Young-diagram inequalities for the SU(3) double sawtooth chain

For each n ∈ ℤ, the sites aₙ, bₙ and cₙ have three states (colours), P swaps two sites, and

H = Σₙ [−P(aₙ, bₙ) − P(aₙ, cₙ) − P(bₙ, aₙ₊₁) − P(cₙ, aₙ₊₁) + P(aₙ, aₙ₊₁)].

Bound the ground-state energy per cell, e, in exact rationals.

Averaged over n, let x = ⟨P(aₙ, bₙ) + P(aₙ, cₙ) + P(bₙ, aₙ₊₁) + P(cₙ, aₙ₊₁)⟩/4 and y = ⟨P(aₙ, aₙ₊₁)⟩, so that e = −4x + y. A block here is two groups of sites, with one coupling inside each and one between them. The sum P(A) of all swaps in a group equals Σ(column − row) over the boxes of its Young diagram, which has at most three rows and is written by row lengths. The swaps across are P(A; B) = P(A ∪ B) − P(A) − P(B), and α⊗β → γ gives the diagrams of A, B and A ∪ B. A block's lowest level, averaged over its images under the lattice's symmetries, is a linear inequality on the means, and a linear program combines these.

Single bonds give x ≤ 1 and y ≥ −1, so e ≥ −4 − 1 = −5.

Blocks of three sites:
- −2P(a₁, a₂; b₁) + P(a₁, a₂) is least for [11]⊗[1] → [21], at −2(0 + 1) + (−1) = −3, tied with [2]⊗[1] → [3], so −4x + y ≥ −3 (the last optimum had −5).
Then e = (−4x + y) ≥ −3. An optimal point is x = 1/2, y = −1.

From above, take products of antisymmetrized blocks. A swap is −1 inside one, and between blocks its mean is the chance of equal colours. Periods of 1, 2, 3 and 4 cells were searched.
- Single sites, repeated every cell: give colour 1 to a₁, b₁, c₁. Then x = 1 and y = 1, so e ≤ −3.

The bounds meet: e = −3 exactly, and the last trial state is a ground state. Every ground state has −4x + y = −3.

With coupling J on the y bonds, e = −4x + Jy. The inequalities above give:

J | optimal x, y | e ≥
0 to 1 | 1, 1 | −4 + J
1 to 4 | 1/2, −1 | −2 − J

The trial state that gave −3 now has energy −4 + J, so it is a ground state for 0 ≤ J ≤ 1.